Slicing a valley into transverse oscillators

(a) A particle in two dimensions has H = −∇² + V with V = 3x⁴ + (x⁴ + 1)²y² (ħ²/2m = 1). E₀ is its lowest energy. Bound E₀ from below by solving for y at fixed x, and from above by a trial state.
(b) As in (a), with V = 3x⁴ + (2x⁴ + 1)²y².

Bounds are rounded outwards (lower ones down, upper ones up). Gaps and percentages come from the rounded numbers as printed.

(a) At fixed x the y oscillator has energy at least x⁴ + 1. So E₀ is at least the lowest level of a particle on the line, for which now V = 4x⁴ + 1. Its ground state is even, so work on x > 0. For real W(x), integrating ‖ψ′ + Wψ‖² by parts gives H = A†A + U, with A = d/dx + W and U = V + W′ − W² (W(0) = 0 leaves no boundary term). As A†A ≥ 0, E₀ ≥ inf U, and a number lies under U if the difference can be written with no negative term.

With W = ax, U = 4x⁴ − a²x² + a + 1, and inf U is largest near a = 1.59. For W = 3x/2,
  W′ = 3/2 and W² = 9x²/4
  U = 4x⁴ − 9x²/4 + 5/2
  U − 13/6 = 4x⁴ − 9x²/4 + 1/3 = 4(x² − 9/32)² + 13/768 ≥ 0
so E₀ ≥ 13/6 > 2.16.

With W = bx² + ax, U = (4 − b²)x⁴ − 2abx³ − a²x² + 2bx + a + 1, and inf U is largest near a = 1.50 and b = 0.707. For W = 3x²/4 + 3x/2,
  W′ = 3x/2 + 3/2 and W² = 9x⁴/16 + 9x³/4 + 9x²/4
  U = 55x⁴/16 − 9x³/4 − 9x²/4 + 3x/2 + 5/2
  U − 37/15 = 55x⁴/16 − 9x³/4 − 9x²/4 + 3x/2 + 1/30 = x(x − 3/4)²(55x/16 + 93/32) + (45/256)(x − 23/60)² + 461/61440 ≥ 0
so E₀ ≥ 37/15 > 2.46.

Upper bound, in the plane. Under ψ², let x and y be independent Gaussians with variances α and β, and means 0. The Gaussian has ⟨H⟩ = 1/(4α) + 1/(4β) + 9α² + β(105α⁴ + 6α² + 1), and α = 1/5 and β = 2/5 give E₀ ≤ 5/4 + 5/8 + 9/25 + 352/625 = 13991/5000 < 2.80.

So 2.46 ≤ E₀ ≤ 2.80, a gap of 13% of the zero-point energy. Numerically (uncertified) E₀ ≈ 2.712. On the same scale the lower bounds 2.16 and 2.46 miss it by 20% and 9.3%, and the upper by 3.2%. The problem on the line has its level near 2.683, so slicing causes 12% of the best lower bound's miss.

(b) At fixed x the y oscillator has energy at least 2x⁴ + 1. So E₀ is at least the lowest level of a particle on the line, for which now V = 5x⁴ + 1.

With W = ax, U = 5x⁴ − a²x² + a + 1, and inf U is largest near a = 1.71. For W = 2x,
  W′ = 2 and W² = 4x²
  U = 5x⁴ − 4x² + 3
  U − 11/5 = 5x⁴ − 4x² + 4/5 = 5(x² − 2/5)² ≥ 0
so E₀ ≥ 11/5 = 2.2.

With W = bx² + ax, U = (5 − b²)x⁴ − 2abx³ − a²x² + 2bx + a + 1, and inf U is largest near a = 1.62 and b = 0.790. For W = 4x²/5 + 8x/5,
  W′ = 8x/5 + 8/5 and W² = 16x⁴/25 + 64x³/25 + 64x²/25
  U = 109x⁴/25 − 64x³/25 − 64x²/25 + 8x/5 + 13/5
  U − 13/5 = 109x⁴/25 − 64x³/25 − 64x²/25 + 8x/5 = x(x − 2/3)²(109x/25 + 1871/600) + (27/200)x(x − 34/27)² ≥ 0
so E₀ ≥ 13/5 = 2.6.

Upper bound, in the plane. The Gaussian has ⟨H⟩ = 1/(4α) + 1/(4β) + 9α² + β(420α⁴ + 12α² + 1), and α = 1/6 and β = 1/3 give E₀ ≤ 3/2 + 3/4 + 1/4 + 179/324 = 989/324 < 3.06.

So 2.60 ≤ E₀ ≤ 3.06, a gap of 16% of the zero-point energy. Numerically (uncertified) E₀ ≈ 2.876. On the same scale the lower bounds 2.20 and 2.60 miss it by 24% and 9.6%, and the upper by 6.4%. The problem on the line has its level near 2.813, so slicing causes 23% of the best lower bound's miss.